Temple's bound for an excited level of HeH₃⁴⁺ as a trigonal pyramid

Nuclei 1–3 (charge 1) are at height z = 0, 2.4 from the z axis, at azimuths 0°, 120° and 240°; nucleus 4 (charge 2) is at (0,0,3.2). They are held fixed. An electron in ℝ³, at distances r₁, …, r₄ from them, has H = −½Δ − 1/r₁ − 1/r₂ − 1/r₃ − 2/r₄ in atomic units. We enclose the lowest level E that transforms like sin 3φ (φ is the azimuth) under C₃v, about the centroid, from a trial function's mean ⟨H⟩ and variance σ².

Bounds are rounded outwards (lower ones down, upper ones up), and gaps come from the printed numbers. Each basis's ⟨H⟩ and Eckart's numerator are rounded up, and ρ and Eckart's denominator down.

The point group C₃v makes the sites within {1–3} equivalent. The distances, which the sums use unrounded, are
site | to 1 | to 2 | to 3 | to 4 | others' charge/distance, summed
1 | 0 | 4.16 | 4.16 | 4 | 0.981
4 | 4 | 4 | 4 | 0 | 0.750

All trial functions below have E's symmetry. If ρ is at most the next level of that symmetry, then ⟨(H−E)(H−ρ)⟩ ≥ 0, so E ≥ ⟨H⟩ − σ²/(ρ − ⟨H⟩) once ⟨H⟩ < ρ. Birman–Schwinger with N Sturmian shells on each of the 4 sites and a bounded tail certifies these floors under the first three such levels:
N | lowest | second | third | time
2 | −1.67 | −1.39 | −1.39 | 6 ms
4 | −0.828 | −0.663 | −0.620 | 10 ms
6 | −0.706 | −0.509 | −0.467 | 20 ms
8 | −0.699 | −0.494 | −0.452 | 40 ms
12 | −0.697 | −0.493 | −0.450 | 0.2 s
19 | −0.6967 | −0.4919 | −0.4490 | 4.8 s
So take ρ = −0.492.

Now give each site Gaussians with exponents 0.01×2.5ʲ, j = 0–16 for p, 0–7 for d and 2–5 for f, and keep their combinations of that symmetry; the interval integrals take 1.8 s. Temple uses the Ritz vector, and Lehmann's bound is Temple's maximized over the basis, which grows in j or in angular momentum, whichever gives the smaller σ². The split is the percentage of σ² within 0.12 of a site, from 0.12 to 1.2, and beyond 1.2 (uncertified).
basis | size | ⟨H⟩ | σ² ≤ | split | Temple | Lehmann | its gap/(−E)
p, j≤4 | 5 | −0.6747 | 0.0114 | 1/43/56 | −0.738 | −0.725 | 7.2%
p, j≤6 | 7 | −0.6759 | 0.00627 | 1/9/90 | −0.710 | −0.708 | 4.6%
pd, j≤6 | 21 | −0.6922 | 0.00340 | 2/15/83 | −0.710 | −0.704 | 1.7%
pdf, j≤6 | 37 | −0.69639 | 0.000790 | 9/53/38 | −0.7003 | −0.6995 | 0.45%
pdf, j≤8 | 41 | −0.69641 | 0.000349 | 7/10/83 | −0.6982 | −0.6979 | 0.21%
pdf, j≤11 | 44 | −0.69641 | 0.000315 | <1/8/92 | −0.6980 | −0.6977 | 0.19%
pdf, j≤16 | 49 | −0.69641 | 0.000315 | <1/8/92 | −0.6980 | −0.6977 | 0.19%
In the last row Temple's bound is 0.000315/0.204 ≈ 0.0015 under ⟨H⟩, and doesn't beat the Sturmian floor −0.6967.

Raising the top exponent from 2.4 to 15 divides σ² by 2.3 and lifts Temple's bound by 0.0021, while the unrounded ⟨H⟩ moves by 1×10⁻⁵. In the row pd, j≤6, Lehmann's vector cuts Temple's error, measured from −0.69641, 1.8-fold although only 93% of it is the wanted state; 4% is the last row's second Ritz state, at −0.492.

Leaving out some of the 49 functions moves the two unrounded bounds as follows:
left out | ⟨H⟩ rises by | Lehmann falls by
j>8 | 1.4×10⁻⁷ | 0.00020
exponents up to 0.025 | 3.3×10⁻⁵ | 0.00011
d | 0.0032 | 0.0042
f | 0.0041 | 0.0038
those on {1–3} | 0.10 | 0.044
those on {4} | 0.00095 | 0.0011

The second level's floor from N = 2, −1.39, is under E itself and can't serve as ρ. With ρ = −0.663 from N = 4, Temple's last gap would be 0.0094 in place of 0.0015. Lehmann's method with two levels under ρ = −0.449 gives E ≥ −0.6968. Its floor for the second level of this symmetry is no better than the Sturmian one, which, with the second Ritz value, puts that level in [−0.49190, −0.49156], which is [0.20451, 0.20514] above E. By Eckart's inequality, at most (⟨H⟩ − E)/(ρ − E) ≤ 0.00029/0.204 ≤ 0.0015 of the last Ritz vector's squared norm lies outside the true state. Altogether −0.6967 ≤ E ≤ −0.69641.